The transverse-field Ising model on a 10-site fragment of the simple cubic lattice, at Γ = 1

With Pauli matrices on 10 sites, H = C − Γ Σ Xᵢ and C = Σ J ZᵢZⱼ over 14 bonds:
J = −1 on 1–2, 1–3, 1–5, 2–4, 2–6, 3–4, 3–7, 4–8, 5–6, 5–7, 6–8, 7–8, 8–9, 8–10
Bound the lowest energy E₀.

Bounds are rounded outwards (lower ones down, upper ones up), and the values g(b) are rounded down before they are summed. Errors come from the printed bounds.

C is least, −14, in 2 configurations, such as all up. So −14 − 10×1 = −24 ≤ E₀ ≤ −14. Give each site half of its bonds' energy, of size at most ½Σ|J|. Xᵢ anticommutes with that, so E₀ ≥ −2×√(1² + 0.5²) − 7×√(1² + 1.5²) − √(1² + 2.5²) ≥ −17.549.

No off-diagonal element is positive, so E₀ ≥ min Hψ/ψ over configurations, for any ψ > 0 (Barta). Take ψ = r^(C/2) with r = 0.683. If flipping site i raises C by 2bᵢ, then Hψ/ψ = Σ g(bᵢ) with g(b) = −b/2 − 0.683ᵇ, which is at least −2.649 at b = 5, −1.819 at 3, −1.183 at 1, −0.965 at −1, −1.639 at −3, −4.229 at −5. The worst configuration at each value of C:
C | configurations | down spins of the worst | Hψ/ψ
−14 | 2 | {} | g(5) + 7g(3) + 2g(1) ≥ −17.748
−12 | 4 | {9} | 8g(3) + g(1) + g(−1) ≥ −16.7
−10 | 2 | {1…8} | 7g(3) + g(1) + 2g(−1) ≥ −15.846
−8 | 16 | {1} | g(5) + 3g(3) + 5g(1) + g(−3) ≥ −15.66
−6 | 62 | {1,9} | 4g(3) + 4g(1) + g(−1) + g(−3) ≥ −14.612
−4 | 124 | {8} | 4g(3) + 3g(1) + 2g(−1) + g(−5) ≥ −16.984
−2 | 190 | {2,3} | g(5) + g(3) + 4g(1) + 2g(−1) + 2g(−3) ≥ −14.408
0 | 224 | {2,3,9} | 2g(3) + 3g(1) + 3g(−1) + 2g(−3) ≥ −13.36
2 | 190 | {2,8} | 2g(3) + 2g(1) + 4g(−1) + g(−3) + g(−5) ≥ −15.732
4 | 124 | {2,3,5} | g(5) + 2g(1) + 3g(−1) + 4g(−3) ≥ −14.466
6 | 62 | {1,2,3,8} | 2g(1) + 6g(−1) + g(−3) + g(−5) ≥ −14.024
8 | 16 | {2,3,8} | g(3) + 5g(−1) + 3g(−3) + g(−5) ≥ −15.79
10 | 2 | {1,4,6,7} | 2g(1) + g(−1) + 7g(−3) ≥ −14.804
12 | 4 | {1,4,6,7,9} | g(1) + g(−1) + 8g(−3) ≥ −15.26
14 | 2 | {2,3,5,8} | 2g(−1) + 7g(−3) + g(−5) ≥ −17.632
So Barta's bound is E₀ ≥ −17.748.

The eigenvector certifies −16.13307 ≤ E₀ ≤ −16.13306. It has mean X ≈ 0.41, and weight ≈ 0.57 on the 2 minima of C. Optimized Barta and Rayleigh bounds, with sizes counted after symmetry, and errors from that upper end relative to the 2.13306 that it gains below −14:
  log ψ ∝ C (1 parameter): −17.736 (75%) and −15.813 (15%)
  a weight per bond (4 parameters): −17.501 (64%) and −15.838 (14%)
  + ZᵢZⱼ at distance 2 (10 parameters): −16.424 (14%) and −16.037 (4.5%)
  + all ZᵢZⱼ (14 parameters): −16.342 (9.8%) and −16.066 (3.1%)
  + any function of each bᵢ (20 parameters): −16.190 (2.7%) and −16.114 (0.89%)
Minimizing ⟨H⟩ subject only to ⟨O†O⟩ ≥ 0 needs no enumeration. It gives −16.382 (12%; 47 moments) with O spanned by 1 and single Paulis, −16.382 (12%; 78 moments) with bond ZZ too and −16.155 (1.0%; 355 moments, 0.2 s) with all bond strings.

The two simple lower bounds at other fields, each retuned:
Γ | anticommutation ≥ | r | Barta ≥ | E₀ ≤
0.25 | −14.28 | 0.49 | −14.46 | −14.14
3 | −33.47 | 0.853 | −33.52 | −31.29
10 | −101.12 | 0.9515 | −101.14 | −100.35